Do the charges −1, −0.95 and 1.1 bind at masses 1, 1/2 and 1?

In the 3D continuum (ħ = 1), three particles with masses 1, 1/2 and 1 and charges −1, −0.95 and 1.1 have
H = p₁²/2 + p₂² + p₃²/2 + 0.95/r₁₂ − 1.1/r₁₃ − 1.045/r₂₃.
E is the bottom of the spectrum at zero total momentum, with no exchange symmetry imposed.

Final and intermediate bounds are rounded outwards (lower ones down, upper ones up), with their coefficients rounded in the safe direction. Percentages come from the printed numbers.

1. The threshold. The atom 13 has reduced mass 1/2 and energy −0.3025 and the atom 23 has reduced mass 1/3 and energy −43681/240000, so binding means E < −0.3025. Far away, particle 2 feels −0.095/r, which guarantees some binding but not how much.

2. One exponential. Any state's mean energy bounds E from above. Put r₁₂ = x + y, r₁₃ = x + z, r₂₃ = y + z, with volume r₁₂r₁₃r₂₃ dx dy dz. For the weight exp(−αx − βy − γz), let Π = αβγ. In units of 1/Π³, the overlap (the integral of 1) is 2(α + β + γ)(αβ + αγ + βγ) − 4Π, and the integral of 1/r₁₂ is 2α²β² + (α + β + γ)Π. By parts, ψ = e^(−F) has ⟨p²⟩ = ⟨∇²F⟩/2. Between two exponentials with exponents a, b and a′, b′ at a particle, its p² gives (a + b)(a′ + b′) − (ab′ + a′b)(1 − cos θ), with θ the angle there, and the integral of 1 − cos θ₁ is 4α²(β + γ). Take ψ = exp(−11r₁₃/2 − r₂₃/2).
ψ² has (α, β, γ) = (11, 1, 12), Π = 132 and overlap 2·24·155 − 4·132 = 6912. 1/r₁₂ gives 2·11² + 3168 = 3410, 1/r₁₃ gives 2·132² + 3168 = 38016 and 1/r₂₃ gives 2·12² + 3168 = 3456.
Then p₁² gives (11/2)·38016 = 209088, p₂² gives (1/2)·3456 = 1728 and p₃² gives (11/2)·38016 + (1/2)·3456 = 210816. The kinetic energy is (1/2)·209088 + 1728 + (1/2)·210816 = 211680 and the net attraction is −0.95·3410 + 1.1·38016 + 1.045·3456 = 42189.62.
Multiplying the exponents by λ gives ⟨H⟩ ≤ 30.625λ² − 6.10382λ. At λ ≈ 0.09965, E ≤ −6.10382²/(4·30.625) ≤ −0.30413. That is 0.54% below −0.3025.

3. Two exponentials. Take ψ = φ + χ, with φ = exp(−9r₁₃ − r₂₃) and χ = exp(r₁₂ − 6r₁₃ − 7r₂₃).
φ² has (α, β, γ) = (18, 2, 20), Π = 720 and overlap 2·40·436 − 4·720 = 32000. 1/r₁₂ gives 2·36² + 28800 = 31392, 1/r₁₃ gives 2·360² + 28800 = 288000 and 1/r₂₃ gives 2·40² + 28800 = 32000.
Then p₁² gives 9·288000 = 2592000, p₂² gives 32000 and p₃² gives 9·288000 + 32000 = 2624000. The kinetic energy is (1/2)·2592000 + 32000 + (1/2)·2624000 = 2640000 and the net attraction is −0.95·31392 + 1.1·288000 + 1.045·32000 = 320417.6.
φχ has (α, β, γ) = (14, 7, 23), Π = 2254 and overlap 2·44·581 − 4·2254 = 42112. 1/r₁₂ gives 2·98² + 99176 = 118384, 1/r₁₃ gives 2·322² + 99176 = 306544 and 1/r₂₃ gives 2·161² + 99176 = 151018. The three 1 − cos θ give 23520, 7252 and 44436.
Then p₁² gives 45·42112 + 9·23520 = 2106720, p₂² gives 6·42112 + 7252 = 259924 and p₃² gives 130·42112 − 69·44436 = 2408476. The kinetic energy is (1/2)·2106720 + 259924 + (1/2)·2408476 = 2517522 and the net attraction is −0.95·118384 + 1.1·306544 + 1.045·151018 = 382547.41.
χ² has (α, β, γ) = (10, 12, 26), Π = 3120 and overlap 2·48·692 − 4·3120 = 53952. 1/r₁₂ gives 2·120² + 149760 = 178560, 1/r₁₃ gives 2·260² + 149760 = 284960 and 1/r₂₃ gives 2·312² + 149760 = 344448.
Then p₁² gives −178560 + 6·284960 = 1531200, p₂² gives −178560 + 7·344448 = 2232576 and p₃² gives 6·284960 + 7·344448 = 4120896. The kinetic energy is (1/2)·1531200 + 2232576 + (1/2)·4120896 = 5058624 and the net attraction is −0.95·178560 + 1.1·284960 + 1.045·344448 = 503772.16.
Relative to φ², the other two have the weights 2·(360/1127)³ ≈ 0.06518771 and (3/13)³ = 27/2197. The sums are about 35408.23 for the norm, 2866279 for the kinetic energy and 351546.1 for the attraction.
Multiplying the exponents by λ gives ⟨H⟩ ≤ 80.9496λ² − 9.92837λ. At λ ≈ 0.06132, E ≤ −9.92837²/(4·80.9496) ≤ −0.30442.

Result: E ≤ −0.30442. The system is bound by at least 0.30442 − 0.3025 = 0.00192, or about 0.63% of the atom's binding energy. A large basis gives −0.30555 (uncertified), so the proof finds about 63% of the binding.
Step 3's state has ⟨1/r₁₂⟩ ≤ 0.0716, ⟨1/r₁₃⟩ ≈ 0.539 and ⟨1/r₂₃⟩ ≈ 0.0798. So it stays below −0.3025 while the coefficient of 1/r₁₂ is under 0.95 + 0.00192/0.0716 ≥ 0.976.

Second case. Three particles with masses 1, 1/2 and 1 and charges −1, −1.1 and 1.1 have
H = p₁²/2 + p₂² + p₃²/2 + 1.1/r₁₂ − 1.1/r₁₃ − 1.21/r₂₃.

1. The threshold. The atom 13 has reduced mass 1/2 and energy −0.3025 and the atom 23 has reduced mass 1/3 and energy −14641/60000, so binding means E < −0.3025. Far away, particle 2 feels −0.11/r, which guarantees some binding but not how much.

2. One exponential. Take ψ = exp(−9r₁₃/2 − r₂₃/2).
ψ² has (α, β, γ) = (9, 1, 10), Π = 90 and overlap 2·20·109 − 4·90 = 4000. 1/r₁₂ gives 2·9² + 1800 = 1962, 1/r₁₃ gives 2·90² + 1800 = 18000 and 1/r₂₃ gives 2·10² + 1800 = 2000.
Then p₁² gives (9/2)·18000 = 81000, p₂² gives (1/2)·2000 = 1000 and p₃² gives (9/2)·18000 + (1/2)·2000 = 82000. The kinetic energy is (1/2)·81000 + 1000 + (1/2)·82000 = 82500 and the net attraction is −1.1·1962 + 1.1·18000 + 1.21·2000 = 20061.8.
Multiplying the exponents by λ gives ⟨H⟩ ≤ 20.625λ² − 5.01545λ. At λ ≈ 0.1216, E ≤ −5.01545²/(4·20.625) ≤ −0.30490. That is 0.79% below −0.3025.

3. Two exponentials. Take ψ = φ + 0.8χ, with φ = exp(−7r₁₃ − r₂₃) and χ = exp(r₁₂ − 4r₁₃ − 6r₂₃).
φ² has (α, β, γ) = (14, 2, 16), Π = 448 and overlap 2·32·284 − 4·448 = 16384. 1/r₁₂ gives 2·28² + 14336 = 15904, 1/r₁₃ gives 2·224² + 14336 = 114688 and 1/r₂₃ gives 2·32² + 14336 = 16384.
Then p₁² gives 7·114688 = 802816, p₂² gives 16384 and p₃² gives 7·114688 + 16384 = 819200. The kinetic energy is (1/2)·802816 + 16384 + (1/2)·819200 = 827392 and the net attraction is −1.1·15904 + 1.1·114688 + 1.21·16384 = 128487.04.
φχ has (α, β, γ) = (10, 6, 18), Π = 1080 and overlap 2·34·348 − 4·1080 = 19344. 1/r₁₂ gives 2·60² + 36720 = 43920, 1/r₁₃ gives 2·180² + 36720 = 101520 and 1/r₂₃ gives 2·108² + 36720 = 60048. The three 1 − cos θ give 9600, 4032 and 20736.
Then p₁² gives 21·19344 + 7·9600 = 473424, p₂² gives 5·19344 + 4032 = 100752 and p₃² gives 80·19344 − 46·20736 = 593664. The kinetic energy is (1/2)·473424 + 100752 + (1/2)·593664 = 634296 and the net attraction is −1.1·43920 + 1.1·101520 + 1.21·60048 = 136018.08.
χ² has (α, β, γ) = (6, 10, 20), Π = 1200 and overlap 2·36·380 − 4·1200 = 22560. 1/r₁₂ gives 2·60² + 43200 = 50400, 1/r₁₃ gives 2·120² + 43200 = 72000 and 1/r₂₃ gives 2·200² + 43200 = 123200.
Then p₁² gives −50400 + 4·72000 = 237600, p₂² gives −50400 + 6·123200 = 688800 and p₃² gives 4·72000 + 6·123200 = 1027200. The kinetic energy is (1/2)·237600 + 688800 + (1/2)·1027200 = 1321200 and the net attraction is −1.1·50400 + 1.1·72000 + 1.21·123200 = 172832.
Relative to φ², the other two have the weights 1.6·(56/135)³ ≈ 0.1142044 and 0.64·(28/75)³ ≈ 0.03330200. The sums are about 19344.46 for the norm, 943830.0 for the kinetic energy and 149776.6 for the attraction.
Multiplying the exponents by λ gives ⟨H⟩ ≤ 48.7908λ² − 7.74260λ. At λ ≈ 0.07934, E ≤ −7.74260²/(4·48.7908) ≤ −0.30716.

Result: E ≤ −0.30716. The system is bound by at least 0.30716 − 0.3025 = 0.00466, or about 1.5% of the atom's binding energy. A large basis gives −0.30931 (uncertified), so the proof finds about 68% of the binding.
Step 3's state has ⟨1/r₁₂⟩ ≤ 0.0927, ⟨1/r₁₃⟩ ≈ 0.528 and ⟨1/r₂₃⟩ ≈ 0.112. So it stays below −0.3025 while the coefficient of 1/r₁₂ is under 1.1 + 0.00466/0.0927 ≥ 1.150.